Cutting cyclooctatetraene into fragments: lower bounds in the Hubbard model

The molecule is C₈H₈, with the SMILES C1=CC=CC=CC=C1. Its eight carbons, numbered in that order, have one π orbital each, and the eight bonds are 1–2–…–8 and 1–8. The Hamiltonian is H = −t Σ hᵢⱼ + U Σ nᵢ↑nᵢ↓, where hᵢⱼ = Σσ (c†ᵢσ cⱼσ + h.c.) hops along a bond. Here t = 1 and U = 4, so energies are in units of t.

We bound E₀, the lowest energy of this finite lattice model with eight π electrons, using interacting pieces of at most four atoms.

Bounds are rounded outwards (lower ones down, upper ones up), unless marked “about”. Gaps and percentages come from the printed numbers.

From above, the best determinant found, which breaks spin symmetry with |n↑ − n↓| up to 0.77, gives −3.748 and a Lanczos vector of spin 0 over 4900 determinants gives E₀ ≤ −4.603, with a hopping energy of −7.64. For a lower bound, put xᵢ = nᵢ − 1 and qᵢ = xᵢ²/2. Since Σxᵢ = 0, the on-site terms equal 4Σqᵢ. If H is cut into pieces, E₀ is at least the sum of their lowest eigenvalues, each taken over all electron numbers N and spins S (Anderson's bound).

Start with the stars (an atom and its neighbours). Each term is shared equally among those of the eight pieces that contain it. Like pieces share a row.

piece | how many | N, S | energy ≥
−(1/2)(h₁₂ + h₂₃) + (4/3)(q₁ + q₂ + q₃) | 8 | 3, 1/2 | −0.79311

So E₀ ≥ −8×0.79311 = −6.34488. The pieces' ground states disagree: ⟨q₁⟩ is 0.087 in {1, 2, 3} but 0.143 in {1, 2, 8} (the symmetry-averaged trial state has 0.095). Moving a little of a term to the piece where it contributes the higher energy raises the sum.

The next table tunes the shares, then adds a free-electron piece that spans the whole graph (its minimum is −Σ|one-electron levels|), and then lets overlapping pieces trade terms Sᵢ·Sⱼ, xᵢxⱼ and longer hops that cancel in the sum.

pieces | how many | atoms in each | equal | tuned | free piece | trades | gap/hopping energy | seconds
bonds | 8 | 2 | −9.889 | −9.889 | −8.036 | −8.036 | 45% | 0.03
stars | 8 | 3 | −6.345 | −5.767 | −5.767 | −5.767 | 15% | 0.07
connected sets of four | 8 | 4 | −6.260 | −5.442 | −5.442 | −5.033 | 5.6% | 0.1

For the connected sets of four, the three steps remove 49%, 0% and 25% of the equal shares' gap. Without the free piece, the tuned bonds do worse than simply dropping U, which gives about −9.66.

Here is a whole certificate on the connected sets of four, with the shares from the column “trades” rounded. Copies are images under the symmetries of H. A piece's slack is its mean in the symmetry-averaged trial state less its bound.

piece | copies | N, S | energy ≥ | slack
−0.29(h₁₂ + h₃₄) − 0.06h₁₄ − 0.36h₂₃ − 0.03(q₁ + q₄) + 2.03(q₂ + q₃) − 0.26(x₁x₂ + x₃x₄) + 0.52x₂x₃ − 0.05(S₁·S₂ + S₃·S₄) + 0.1S₂·S₃ | 8 | 4, 0 | −0.547 | 0.036
−0.06(h₁₂ + h₁₈ + h₂₃ + h₃₄ + h₄₅ + h₅₆ + h₆₇ + h₇₈) + 0.06(h₁₄ + h₁₆ + h₂₅ + h₂₇ + h₃₆ + h₃₈ + h₄₇ + h₅₈) | 1 | free | −0.679 | 0.160

So E₀ ≥ −8×0.547 − 0.679 = −5.055. The slacks of all copies add up to 0.448, which is this certificate's gap up to rounding, and 64% of that lies in the piece on {1, 2, 3, 4} and its images. The best entry in the table of all the cuts gives −5.033 ≤ E₀ ≤ −4.603.